Confining the equilibrium size of ²Σu⁺ in three electrons on charges 3/4, 2 and 3/4 (line)

Three electrons move in the continuum around fixed point charges: X(1), X(2) and X(3) lie on a line in that order, with spacing R. In atomic units Ĥ = h₁ + h₂ + h₃ + 1/r₁₂ + 1/r₁₃ + 1/r₂₃ + C/R, with h = −∇²/2 − (3/4)/r_X(1) − 2/r_X(2) − (3/4)/r_X(3). Here C/R is the centres' exact repulsion, so C is 2·(3/2)/1 + (9/16)/2 = 3.28125. The point group is D∞h, of whose rotations about the z axis only multiples of 45° are used to sort the states. E(R) is the lowest level in ²Σu⁺ (transforming like z). Where is its minimum, with the shape held fixed?

Bounds are rounded outwards (lower ones down, upper ones up), C is rounded down in the bound for small R, and each chord's constant term comes from its rounded slope. Gaps and the percentage come from the printed numbers, and the gaps are rounded up.

At each size, h is replaced by certified lower bounds on its levels, and 1/r₁₂ by the smaller (Q r₁₂ Q)⁻¹ on a set Q of orbital pairs. That is Bazley's lower bound on E, and it also gives a ρ below the next level. A normalized ψ of K correlated Gaussians gives the upper bound λ, with residual r = (Ĥ − λ)ψ. For a shift c that makes Ĥ + c positive, (Ĥ − E)(Ĥ − ρ)/(Ĥ + c) ≥ 0. This weighted form of Temple's inequality puts E within the gap μ(ρ + c)/(ρ − λ) of λ, for a certified μ ≥ ⟨r|(Ĥ + c)⁻¹|r⟩, rounded up far enough to cover the rounding of λ. An uncertified scan with a small basis locates the well and guides the choice of sizes. At R = 2.4, where ρ = −3.165 and c = 16.133:

K | λ | weighted gap
16 | −3.214 | 0.0169·12.968/0.049 ≤ 4.473
32 | −3.222 | 0.00520·12.968/0.057 ≤ 1.184
64 | −3.224 | 0.00117·12.968/0.059 ≤ 0.258
128 | −3.2253 | 0.000273·12.968/0.0603 ≤ 0.0588
256 | −3.2254 | 4.93×10⁻⁵·12.968/0.0604 ≤ 0.0106

The well's lowest upper bound is U = −3.2254, at R = 2.4. Other sizes, each with its own c, can do with fewer Gaussians where they lie well above that:

R | Bazley | ρ | K | λ | weighted gap | best lower bound L | seconds
0.6 | −1.8708 | −1.801 | 16 | −1.781 | no bound | −1.8708 | 19
1.2 | −3.1062 | −2.955 | 256 | −3.0455 | 8.07×10⁻⁵·13.011/0.0905 ≤ 0.0117 | −3.0572 | 270
1.58 | −3.2415 | −3.087 | 256 | −3.18024 | 7.12×10⁻⁵·12.937/0.09324 ≤ 0.00988 | −3.19012 | 270
1.8 | −3.2699 | −3.122 | 256 | −3.20811 | 6.33×10⁻⁵·12.856/0.08611 ≤ 0.00946 | −3.21757 | 260
2.4 | −3.2925 | −3.165 | 256 | −3.2254 | 4.93×10⁻⁵·12.968/0.0604 ≤ 0.0106 | −3.2360 | 260
4.5 | −3.2688 | −3.177 | 256 | −3.20766 | 1.47×10⁻⁵·13.594/0.03066 ≤ 0.00652 | −3.21418 | 240
5 | −3.2645 | −3.165 | 256 | −3.20508 | 1.14×10⁻⁵·13.679/0.04008 ≤ 0.00390 | −3.20898 | 230
5.7 | −3.2647 | −3.171 | 256 | −3.20232 | 7.99×10⁻⁶·13.754/0.03132 ≤ 0.00351 | −3.20583 | 220
6.5 | −3.2821 | −3.283 | 64 | −3.199 | no bound | −3.2821 | 25

Scaling lengths by R turns R²Ĥ into a kinetic energy plus R times a fixed potential, so R²E is concave and lies above its chords. Between sizes a and b, R²(E − U) is therefore at least its own chord less |U|(R − a)(b − R). Give each size with L > U the reach w = R√((L − U)/|U|), rounded down. By Cauchy–Schwarz, E stays above U between two sizes whose reaches add up to more than the step between them:

R | L − U | w | w + next w, against the step
0.6 | 1.3546 | 0.388 | 0.662 > 0.6
1.2 | 0.1682 | 0.274 | 0.439 > 0.38
1.58 | 0.03528 | 0.165 | 0.2536 > 0.22
1.8 | 0.00783 | 0.0886 | —
2.4 | −0.0106 | no reach | —
4.5 | 0.01122 | 0.265 | 0.621 > 0.5
5 | 0.01642 | 0.356 | 0.799 > 0.7
5.7 | 0.01957 | 0.443 | —
6.5 | −0.0567 | no reach | —

For small R, uniting the centres and dropping the electrons' repulsion (1s² 2s, charge 7/2) gives E ≥ −13.78125 + 3.2812/R, which is at least −2.85 up to R = 0.3. Its reach there is 0.102, and 0.49 > 0.3 joins it to R = 0.6. Over R ≤ 5.7, then, E is lowest between R = 1.8 and 4.5 (±43%), which proves a local minimum. The chords there, rounded down to R²E ≥ 14.2185 − 13.6908R and 34.4438 − 22.1180R, keep E above −3.296 and −3.551, so that minimum is in [−3.551, −3.2254]. Reaching R = 5.7 from there costs at least 0.01957. Bazley's bounds alone do not exceed U on both sides, at these sizes.